Testing nine moments of two boson modes

The a are boson annihilation operators. Does any state have these means?
  (a) ⟨a₂⟩ = 0.1, ⟨a₁²⟩ = 0.3, ⟨a₁a₂⟩ = 0.3, ⟨a₁†a₁⟩ = 0.1, ⟨a₂†a₁⟩ = 0.2, ⟨a₂†a₂⟩ = 1.1, ⟨a₂†a₂²⟩ = 0.5, ⟨a₂†a₁a₂⟩ = 0.4, ⟨a₂†²a₂²⟩ = 0.7
  (b) ⟨a₂⟩ = −0.1, ⟨a₁²⟩ = −0.7, ⟨a₁a₂⟩ = 0.1, ⟨a₁†a₁⟩ = 0.65, ⟨a₂†a₁⟩ = 0.4, ⟨a₂†a₂⟩ = 0.8, ⟨a₂†a₂²⟩ = 0.3, ⟨a₂†a₁a₂⟩ = −0.35, ⟨a₂†²a₂²⟩ = 0
  (c) ⟨a₂⟩ = 0.2, ⟨a₁²⟩ = 0.2, ⟨a₁a₂⟩ = 0.05, ⟨a₁†a₁⟩ = 1.3, ⟨a₂†a₁⟩ = 0.35, ⟨a₂†a₂⟩ = 0.1, ⟨a₂†a₂²⟩ = 0, ⟨a₂†a₁a₂⟩ = 0.05, ⟨a₂†²a₂²⟩ = 0
  (d) ⟨a₂⟩ = 0.1, ⟨a₁²⟩ = −0.1, ⟨a₁a₂⟩ = 0.25, ⟨a₁†a₁⟩ = 0.85, ⟨a₂†a₁⟩ = −0.3, ⟨a₂†a₂⟩ = 0.45, ⟨a₂†a₂²⟩ = 0, ⟨a₂†a₁a₂⟩ = −0.5, ⟨a₂†²a₂²⟩ = 0

(a) For A = x₁·a₁† + x₂·a₁ + x₃·a₂† + x₄·a₂†a₂ with real x, every state has ⟨A†A⟩ = xᵀMx ≥ 0. Here Mᵢⱼ is the real part of ⟨Oᵢ†Oⱼ⟩, for the operators O in A. The given means are real, so the adjoint of each operator has the same mean:
  M₁₁ = 1 + ⟨a₁†a₁⟩; M₁₂ = ⟨a₁²⟩; M₁₃ = ⟨a₂†a₁⟩; M₁₄ = ⟨a₂†a₁a₂⟩
  M₂₂ = ⟨a₁†a₁⟩; M₂₃ = ⟨a₁a₂⟩; M₂₄ = ⟨a₂†a₁a₂⟩
  M₃₃ = 1 + ⟨a₂†a₂⟩; M₃₄ = ⟨a₂⟩ + ⟨a₂†a₂²⟩
  M₄₄ = ⟨a₂†a₂⟩ + ⟨a₂†²a₂²⟩
With the given numbers, M = [[1.1, 0.3, 0.2, 0.4], [0.3, 0.1, 0.3, 0.4], [0.2, 0.3, 2.1, 0.6], [0.4, 0.4, 0.6, 1.8]]. No principal 2 × 2 minor is negative. Completing squares,
  10xᵀMx = (3x₁ + x₂ + 3x₃ + 4x₄)² + 2(−4x₁ − 3x₃ + x₄)² − (1/6)(31x₁ + 6x₃)² + (781/6)x₁².

The squared forms are independent, so a negative coefficient makes xᵀMx negative for some x, and no state has these means. For example, A = −4a₁ + a₁† + a₂†a₂ demands 1 − 8⟨a₁²⟩ + 17⟨a₁†a₁⟩ + ⟨a₂†a₂⟩ − 6⟨a₂†a₁a₂⟩ + ⟨a₂†²a₂²⟩ ≥ 0, but 1 − 8·0.3 + 17·0.1 + 1.1 − 6·0.4 + 0.7 = −0.3.

(b) With the given numbers, M = [[1.65, −0.7, 0.4, −0.35], [−0.7, 0.65, 0.1, −0.35], [0.4, 0.1, 1.8, 0.2], [−0.35, −0.35, 0.2, 0.8]]. Completing squares,
  20xᵀMx = (1/13)(−14x₁ + 13x₂ + 2x₃ − 7x₄)² + (3/689)(−63x₁ + 22x₃ + 53x₄)² + (2/901)(17x₁ + 429x₃)² − (6374/17)x₃².

No state has these means: A = 3a₁ + 2a₁† − a₂† + 2a₂†a₂ demands 5 − 4⟨a₂⟩ − 6⟨a₁a₂⟩ − 4⟨a₂†a₁⟩ + 12⟨a₁²⟩ + 13⟨a₁†a₁⟩ + 5⟨a₂†a₂⟩ + 20⟨a₂†a₁a₂⟩ − 4⟨a₂†a₂²⟩ + 4⟨a₂†²a₂²⟩ ≥ 0, but 5 − 4·(−0.1) − 6·0.1 − 4·0.4 + 12·(−0.7) + 13·0.65 + 5·0.8 + 20·(−0.35) − 4·0.3 = −0.95.

(c) With the given numbers, M = [[2.3, 0.2, 0.35, 0.05], [0.2, 1.3, 0.05, 0.05], [0.35, 0.05, 1.1, 0.2], [0.05, 0.05, 0.2, 0.1]]. Completing squares,
  20xᵀMx = (1/2)(x₁ + x₂ + 4x₃ + 2x₄)² + (1/14)(5x₁ − x₂ + 14x₃)² + (9/238)(34x₁ + 3x₂)² + (853/34)x₂².

No square has a negative coefficient, which proves nothing by itself. But the means are those of (1 + 3a₁† + a₂† + a₁†a₂† + 2a₁†²)|0⟩, of squared norm 20.

(d) With the given numbers, M = [[1.85, −0.1, −0.3, −0.5], [−0.1, 0.85, 0.25, −0.5], [−0.3, 0.25, 1.45, 0.1], [−0.5, −0.5, 0.1, 0.45]]. Completing squares,
  20xᵀMx = (1/9)(−10x₁ − 10x₂ + 2x₃ + 9x₄)² + (1/477)(−118x₁ + 53x₂ + 65x₃)² + (4/13833)(163x₁ + 261x₃)² − (2867/261)x₁².

No state has these means: A = 2a₁ + a₁† + 3a₂†a₂ demands 1 + 4⟨a₁²⟩ + 5⟨a₁†a₁⟩ + 9⟨a₂†a₂⟩ + 18⟨a₂†a₁a₂⟩ + 9⟨a₂†²a₂²⟩ ≥ 0, but 1 + 4·(−0.1) + 5·0.85 + 9·0.45 + 18·(−0.5) = −0.1.